The ground-state spin of Cr₅Mn₄ as an elongated square pyramid

Sites 1, 2, 3, 4 are Mn²⁺ (s = 5/2); sites 5…9 are Cr³⁺ (s = 3/2). H = Σ J Sᵢ·Sⱼ over 16 bonds (model values, cm⁻¹):
J = 10 on 5–6, 5–8, 6–7, 7–8
J = 8 on 1–5, 1–9, 2–6, 2–9, 3–7, 3–9, 4–8, 4–9
J = 4 on 1–2, 1–4, 2–3, 3–4
Without diagonalizing, which total spin from 1/2 to 35/2 has the least energy E(S)? M is the total Sᶻ.

Bounds, including those in the coupled state's steps, are rounded outwards (lower ones down, upper ones up). Differences and the percentage come from the printed bounds.

Lieb–Mattis fails on the loop 1–2–9–1, with its 3 antiferromagnetic bonds. A best collinear state turns 2, 4, 5, 7 down and frustrates 1–9, 3–9, for an energy −430 + 2×60 = −310 and |M| = 3/2.

S(A) sums the spins on the sites A, and a ⊗ b → c gives the sizes of two spins and of their sum. In a coupled state Sᵢ acts as gᵢS(A) (projection theorem), with g = 1 at first. Joining A to B adds the energy K times the product S(A)·S(B), where K = Σ J gᵢgⱼ over the bonds between them:
  Align S(1,3) to 5: g = 1/2.
  Align S(2,5,7) to 11/2: g = 3/11 for s = 3/2 and 5/11 for s = 5/2.
  S(2,5,7) with S₆, 11/2 ⊗ 3/2 → 4: product (20 − 35.75 − 3.75)/2 = −9.75, K = 8×(5/11) + 2×10×(3/11) = 100/11, energy −975/11; g scales by (35.75 − 9.75)/20 = 13/10 and −3/10.
  S(2,5,6,7) with S₄, 4 ⊗ 5/2 → 13/2: product (48.75 − 20 − 8.75)/2 = 10, K = 0, energy 0; g scales by (20 + 10)/48.75 = 8/13 and 5/13.
  S(2,4,5,6,7) with S₈, 13/2 ⊗ 3/2 → 5: product (30 − 48.75 − 3.75)/2 = −11.25, K = 8×(5/13) + 2×10×(12/55) = 1064/143, energy < −83.706; g scales by (48.75 − 11.25)/30 = 5/4 and −1/4.
  S(1,3) with S(2,4…8), 5 ⊗ 5 → 2: product (6 − 30 − 30)/2 = −27, K = 2×4×(5/11)×(1/2) + 2×4×(25/52)×(1/2) + 2×8×(3/11)×(1/2) = 77/13, energy −2079/13; g scales by 1/2 and 1/2.
  S(1…8) with S₉, 2 ⊗ 3/2 → 1/2: product (0.75 − 6 − 3.75)/2 = −4.5, K = 2×8×(1/4) + 8×(5/22) + 8×(25/104) = 1107/143, energy −9963/286.
So min E ≤ −975/11 − 83.706 − 2079/13 − 9963/286 < −367.10, with S = 1/2. A matrix-product state certifies E(1/2) ≤ −379.06. Any sector with a lower bound above that is out.

Split H − 32M into solvable pieces, whose minima add up to a lower bound. M′ is a piece's own M:
  8 S₁·S₅ − 16M′ is least at 5/2 ⊗ 3/2 → 1: 8×(−5.25) − 16×1 = −58; likewise S₂·S₆, S₃·S₇ and S₄·S₈
  2 S(1,2,9)² − 8M′ is least at spin 3/2: 2×3.75 − 8×(3/2) = −4.5; likewise S(1,4,9)², S(2,3,9)² and S(3,4,9)²
  10 S(5,7)·S(6,8) − 16M′ is least at 3 ⊗ 3 → 1: 10×(−11) − 16×1 = −126
Bonds in several pieces get their full J: 2×4 = 8 on 1–9 (and bonds equivalent by symmetry). The pieces' fields total 16 + 2×8 = 32 on 1, 2, 3, 4; 2×16 = 32 on 5, 6, 7, 8; 4×8 = 32 on 9. Subtract the squares' s(s+1) terms, 170. The sum is −4×58 − 4×4.5 − 126 − 170 = −546, so at M = S, E(S) ≥ −546 + 32S. That reaches −379.06 at S ≈ 5.22, and excludes S ≥ 11/2.

A moment bound minimizes ⟨H⟩ requiring only ⟨O†O⟩ ≥ 0 for spin polynomials O of a given degree (at degree 3, scalars and vectors on connected sites), and that S² acts as S(S+1) in the moments used. Optimality adds two facts about a sector's lowest state: ⟨[H, Sᵢ·Sⱼ×Sₖ]⟩ = 0, and ⟨[O, [H, O]]⟩ ≥ 0 for O = Σ c Sᵢ·Sⱼ. Certified bounds on E(S) (costs are for S = 1/2), with a dash where one wasn't run:
S | multiplets | degree 1 (9 moments, <0.1 s) ≥ | degree 2 (125, 0.1 s) ≥ | + optimality (125, 0.1 s) ≥ | + degree 3 (753, 0.9 s) ≥ | trial ≤
1/2 | 6080 | −497.10 | −380.22 | −380.02 | −379.18 | −379.06
3/2 | 11,310 | −493.41 | −376.35 | −376.18 | −374.91 | −374.73
5/2 | 15,024 | −484.86 | −367.69 | – | – | –
7/2 | 16,876 | −471.52 | −354.34 | – | – | –
9/2 | 16,880 | −453.33 | −336.22 | – | – | –
The spins not listed are already excluded.

Degree 1 removes none; degree 2 removes S = 3/2 to 9/2. E(1/2) is enclosed to 0.12 cm⁻¹ (0.032% of 379.06). So the ground state has S = 1/2, and not the collinear 3/2. The lowest level of another spin lies between −374.91 + 379.06 = 4.15 and −374.73 + 379.18 = 4.45 cm⁻¹ higher.

Uncertified, symmetrized ⟨Sᵢ·Sⱼ⟩ at S = 1/2 in the last relaxation (trial state in brackets), for one bond of each symmetry class: −6.03 (−6.02) on 1–2, −4.33 (−4.33) on 1–5, −1.32 (−1.31) on 1–9, −2.55 (−2.55) on 5–6.